Is there a gap in a qutrit chain with the moves 001 ↔ 102 ↔ 220 and 011 ↔ 210?

Each site of an infinite chain has the states |0⟩, |1⟩, |2⟩, and H = Σhᵢ, where hᵢ acts on 3 consecutive sites as P₁ + P₂ + P₃, with orthogonal projectors on
P₁: 3|001⟩ − 2|102⟩ + 2|220⟩
P₂: |011⟩ − |210⟩
P₃: |211⟩
Bound Δ, the infimum of the positive spectrum over all finite defects and domain walls between zero-energy states.

Lower bounds on the levels εₘ are rounded down.

Up to period 3, the repeating patterns on which no term acts are 0, 1, 2, 01, 02, 12, 002, 012 and 122.

On 4 sites, h₁+h₂ splits the strings on which it acts into connected classes:
0001 0102 0220 (and 3 more with this spectrum): [[9,−6,6], [−6,4,−4], [6,−4,4]]/17, eigenvalues 0 (×2), 1
0011 0210 1021 2201: [[35,−17,−12,12], [−17,17,0,0], [−12,0,8,−8], [12,0,−8,8]]/34, characteristic polynomial x²(34x² − 68x + 25), eigenvalues 0 (×2), (34 − 3√34)/34, (34 + 3√34)/34
0110 2100 (and 3 more with this spectrum): [[1,−1], [−1,1]]/2, eigenvalues 0, 1
0112 2001 2102 2220: [[17,0,−17,0], [0,18,−12,12], [−17,−12,25,−8], [0,12,−8,8]]/34, characteristic polynomial x²(17x² − 34x + 15), eigenvalues 0 (×2), (17 − √34)/17, (17 + √34)/17
0211 (and 5 more with this spectrum): 1

On 5 sites, h₁+h₂+h₃ has these lowest classes:
00110 02100 10011 10210 11021 12201 22010: [[35,−17,0,−12,0,0,12], [−17,17,0,0,0,0,0], [0,0,35,−17,−12,12,0], [−12,0,−17,25,0,0,−8], [0,0,−12,0,8,−8,0], [0,0,12,0,−8,8,0], [12,0,0,−8,0,0,8]]/34, characteristic polynomial x³(1156x⁴ − 4624x³ + 6188x² − 3128x + 489), eigenvalues 0 (×3), 0.286, 0.629, 1.37, 1.71
00111 02101 10211 22011 22210: [[35,−17,−12,12,0], [−17,17,0,0,0], [−12,0,42,−8,0], [12,0,−8,25,−17], [0,0,0,−17,17]]/34, characteristic polynomial x(x − 1)²(34x² − 68x + 13), eigenvalues 0, (34 − √714)/34, 1 (×2), (34 + √714)/34
00112 02001 02102 02220 10212 22012: [[35,0,−17,0,−12,12], [0,18,−12,12,0,0], [−17,−12,25,−8,0,0], [0,12,−8,8,0,0], [−12,0,0,0,8,−8], [12,0,0,0,−8,8]]/34, characteristic polynomial x³(x − 1)(34x² − 68x + 21), eigenvalues 0 (×3), (34 − √442)/34, 1, (34 + √442)/34
01101 21001 21102 21220: [[17,−17,0,0], [−17,35,−12,12], [0,−12,42,−8], [0,12,−8,8]]/34, characteristic polynomial x(x − 1)(2x² − 4x + 1), eigenvalues 0, (2 − √2)/2, 1, (2 + √2)/2

Lower bounds. Let εₘ be the least nonzero level of m consecutive terms with open ends. Terms more than 2 apart commute, so their products are ≥ 0, and ‖h‖ ≤ 1. Squaring the block and adding its translates, as Knabe did, then gives Δ ≥ (mεₘ − 2²)/(m − 2), which no length below makes positive. A semidefinite program also looks for a γ for which H² − γH splits into positive m-term pieces and positive distant products, so Δ ≥ γ.
m | largest matrix | εₘ ≥ | in the class of | unknowns in the program | γ | seconds
3 | 7 | 0.2140 | 00111 | 20 | fails (≈ −0.51) | 0.04
4 | 13 | 0.1082 | 001101 | 113 | fails (≈ −0.29) | 0.1
5 | 22 | 0.0881 | 0011011 | – | not run | 0.1
6 | 41 | 0.0636 | 00110111 | – | not run | 0.3

Upper bounds. H maps a finite defect in such patterns only to other shapes and positions of it, and any positive level among these is at least Δ (z is the Bloch phase per step, tried at ±1). A search of dozens of defects for low levels gave these examples:
- …222 111… cannot move. On it H = 1.
- …000 1 0202… and …000 220 0202… form a closed class, which travels in steps of 2. On it 17H = [[13−6z−6z⁻¹,6−4z⁻¹], [6−4z,4]]. At z = 1 there is 1 zero mode, and the next level is 5/17.
- …2121 0 111… only hops, in steps of 2. On it 2H = 2 − z − z⁻¹. Its rank is 0 at z = 1 but 1 at z = −1. So a band rises continuously from zero, as about 2.0 times the squared change in wave number.

Hence Δ = 0, and no block of any length could give a positive bound.